A quantum dot of 23 unit cubes in four layers

Layer 1:
· · · ·
A · · ·
· · · ·
B · · ·

Layer 2:
· · · ·
C D · ·
E F G ·
H I J ·

Layer 3:
· · K ·
L M N O
P Q R S
T U V ·

Layer 4:
· · · ·
· · · ·
· · · ·
· · W ·

Layers are stacked along z, with x to the right and y up the page. Bound the lowest eigenvalue λ of the continuum −∇² in the union of A to W, with ψ = 0 on its surface. Then bound the probabilities of some well-occupied cubes.

Bounds, including those on probabilities, are rounded outwards (lower ones down, upper ones up). Gaps and the probabilities' ranges come from the printed bounds.

Enlarging the dot lowers λ, so the enclosing 4×4×4 box gives λ ≥ π²(1/16 + 1/16 + 1/16) ≥ 1.850. The ball of the same volume 23, with a radius just under 1.7642, lies lower too (Faber–Krahn), so λ ≥ π²/1.7642² ≥ 3.171. Along a wall-to-wall chord of length ℓ, the kinetic energy is at least π²/ℓ² per unit probability. Summed over the axis-parallel chords through a point, 1/ℓ² is 1/16 + 1/9 + 1/9 = 41/144 in L and V; 1/9 + 1/9 + 1/9 = 1/3 in H and T; 1/16 + 1/16 + 1/4 = 3/8 in R; 1/16 + 1/9 + 1/4 = 61/144 in M, P and Q; 1/9 + 1/9 + 1/4 = 17/36 in C, E, F, I, J and U; 1/9 + 1/4 + 1/4 = 11/18 in D and G; and no less in A, B, K, N, O, S and W. So λ ≥ 41π²/144 ≥ 2.810.

A plane section, which costs at least its own lowest level (certified separately), can replace two of the chords. Each cube then pays for its section and for the chord normal to it.

normal | sections and their lower bounds | a cheapest cube | λ ≥
x | ABCEHLPT 3.40; DFIMQU 3.56; GJKNRVW 4.47; OS 12.33 | L: 3.40 + π²/16 | 4.01
y | BHIJTUVW 3.40; EFGPQRS 3.49; ACDLMNO 4.48; K 19.73 | V: 3.40 + π²/16 | 4.01
z | KLMNOPQRSTUV 1.88; CDEFGHIJ 2.72; A, B, W 19.73 | L: 1.88 + π²/9 | 2.97

The inscribed 2×3×2 box CDEFHILMPQTU gives λ ≤ 11π²/18 ≤ 6.032. A better trial state mixes the normalized ground states of three boxes, each extended by zero: u₁ on CDEFHILMPQTU (2×3×2, level 6.032), u₂ on EFGHIJPQRTUV (3×2×2, level 6.032) and u₃ on LMNOPQRS (4×2×1, level 12.96). Where they overlap, (∫uᵢuⱼ, ∫∇uᵢ·∇uⱼ) is (0.656, 3.06) for u₁u₂; (0.291, 1.23) for u₁u₃; (0.170, 0.106) for u₂u₃. These are rounded to the safe side, and ψ = 9u₁ + 10u₂ + 2u₃ has ∫ψ² ≥ 320.356 and ∫|∇ψ|² ≤ 1742.952, so λ ≤ 5.441.

Hersch's method gives each shared face its own number p, and adds p∫ψ² over that face to the energy on one side and −p∫ψ² on the other, which changes nothing in total. Each cube then separates into intervals with these Robin coefficients at their ends (∞ at walls), and λ is at least the lowest cube's level. The table gives each interval's two coefficients and its ground state, with rounded constants and coordinates measured within the cube, and adds up the exact levels, each rounded down.

cube | x ends: ground state | y | z | level ≥
A | (∞, ∞): sin(πx) | (∞, ∞): sin(πy) | (∞, −3.86): sinh(3.86z) | 9.86 + 9.86 − 14.88 = 4.84
B | (∞, ∞): sin(πx) | (∞, ∞): sin(πy) | (∞, −3.86): sinh(3.86z) | 9.86 + 9.86 − 14.88 = 4.84
C | (∞, −0.36): sin(1.30x) | (−0.43, ∞): sin(1.24(1−y)) | (3.86, 0.04): sin(1.28z + 0.32) | 1.69 + 1.52 + 1.64 = 4.85
D | (0.36, ∞): sin(1.77(1−x)) | (−1.06, ∞): sinh(0.427(1−y)) | (∞, −0.27): sin(1.38z) | 3.13 − 0.19 + 1.89 = 4.83
E | (∞, −0.43): sin(1.24x) | (0.36, 0.43): cos(0.860y − 0.40) | (∞, 0.06): sin(1.61z) | 1.52 + 0.73 + 2.58 = 4.83
F | (0.43, 0.99): cos(1.10x − 0.37) | (0.44, 1.06): cos(1.13y − 0.37) | (∞, −0.05): sin(1.54z) | 1.21 + 1.27 + 2.36 = 4.84
G | (−0.99, ∞): sin(0.173(1−x)) | (0.59, ∞): sin(1.88(1−y)) | (∞, −0.52): sin(1.14z) | 0.02 + 3.51 + 1.30 = 4.83
H | (∞, −0.4): sin(1.26x) | (∞, −0.36): sin(1.30y) | (3.86, −0.01): sin(1.25z + 0.31) | 1.59 + 1.69 + 1.56 = 4.84
I | (0.4, 0.56): cos(0.940x − 0.40) | (∞, −0.44): sin(1.23y) | (∞, 0): sin(πz/2) | 0.88 + 1.50 + 2.46 = 4.84
J | (−0.56, ∞): sin(1.10(1−x)) | (∞, −0.59): sin(1.06y) | (∞, 0.02): sin(1.58z) | 1.20 + 1.13 + 2.50 = 4.83
K | (∞, ∞): sin(πx) | (−3.86, ∞): sinh(3.86(1−y)) | (∞, ∞): sin(πz) | 9.86 − 14.88 + 9.86 = 4.84
L | (∞, −0.4): sin(1.26x) | (−0.69, ∞): sin(0.935(1−y)) | (−0.04, ∞): sin(1.54(1−z)) | 1.59 + 0.87 + 2.38 = 4.84
M | (0.4, 1.51): cos(1.21x − 0.32) | (−0.86, ∞): sin(0.639(1−y)) | (0.27, ∞): sin(1.73(1−z)) | 1.47 + 0.40 + 2.97 = 4.84
N | (−1.51, 1.56): sinh(1.51(1−x) + 2.0) | (−1.7, 3.86): sinh(1.65(1−y) + 0.46) | (∞, ∞): sin(πz) | −2.28 − 2.73 + 9.86 = 4.85
O | (−1.56, ∞): sinh(1.37(1−x)) | (−1.87, ∞): sinh(1.76(1−y)) | (∞, ∞): sin(πz) | −1.89 − 3.11 + 9.86 = 4.86
P | (∞, −0.49): sin(1.18x) | (0.57, 0.69): cos(1.07y − 0.49) | (−0.06, ∞): sin(1.53(1−z)) | 1.38 + 1.13 + 2.34 = 4.85
Q | (0.49, 0.78): cos(1.06x − 0.43) | (0.45, 0.86): cos(1.07y − 0.40) | (0.05, ∞): sin(1.60(1−z)) | 1.13 + 1.15 + 2.56 = 4.84
R | (−0.78, 3.19): sinh(0.208(1−x) + 0.065) | (0.34, 1.7): cos(1.22y − 0.27) | (0.52, ∞): sin(1.85(1−z)) | −0.05 + 1.48 + 3.40 = 4.83
S | (−3.19, ∞): sinh(3.18(1−x)) | (∞, 1.87): sin(2.26y) | (∞, ∞): sin(πz) | −10.11 + 5.11 + 9.86 = 4.86
T | (∞, −0.57): sin(1.09x) | (∞, −0.57): sin(1.09y) | (0.01, ∞): sin(1.58(1−z)) | 1.18 + 1.18 + 2.48 = 4.84
U | (0.57, 0.41): cos(0.949x − 0.54) | (∞, −0.45): sin(1.22y) | (0, ∞): cos(πz/2) | 0.90 + 1.47 + 2.46 = 4.83
V | (−0.41, ∞): sin(1.26(1−x)) | (∞, −0.34): sin(1.32y) | (−0.02, 3.86): sin(1.24(1−z) + 0.31) | 1.57 + 1.73 + 1.54 = 4.84
W | (∞, ∞): sin(πx) | (∞, ∞): sin(πy) | (−3.86, ∞): sinh(3.86(1−z)) | 9.86 + 9.86 − 14.88 = 4.84

Hence λ ≥ 4.83, set by D, E, G, J, R and U, which beats the planes' 4.01. Subdividing tightens this. Each row below uses the optimal p on its grid for the lower bound, and Rayleigh–Ritz with piecewise triquadratic functions for the upper one. Graded parts grow as 1:3:5 from both ends.

parts per side | numbers p | functions | lower | upper | gap/upper | time
1 | 37 | 81 | 4.85 | 5.11 | 5.1% | 20 ms
2 equal | 424 | 1011 | 4.92 | 5.05 | 2.6% | 80 ms
4 equal | 3904 | 9831 | 4.973 | 5.033 | 1.2% | 1.5 s
4 graded | 3904 | 9831 | 4.988 | 5.029 | 0.82% | 1.3 s
6 graded | 13752 | 35291 | 5.005 | 5.027 | 0.44% | 16 s

Add a potential ±v where the ground state has probability P. As a trial state it gives λ(±v) ≤ λ ± vP, so with λ ≤ 5.027, Hersch's lower bounds on λ(+v) and λ(−v) confine P.

place | v | λ(+v) ≥ | λ(−v) ≥ | proved range of P | best trial state
Q | 2 | 5.331 | 4.560 | 15.2% to 23.4% | 19.1%
F | 2 | 5.309 | 4.587 | 14.1% to 22.0% | 17.8%
U | 2 | 5.128 | 4.799 | 5.0% to 11.4% | 8.2%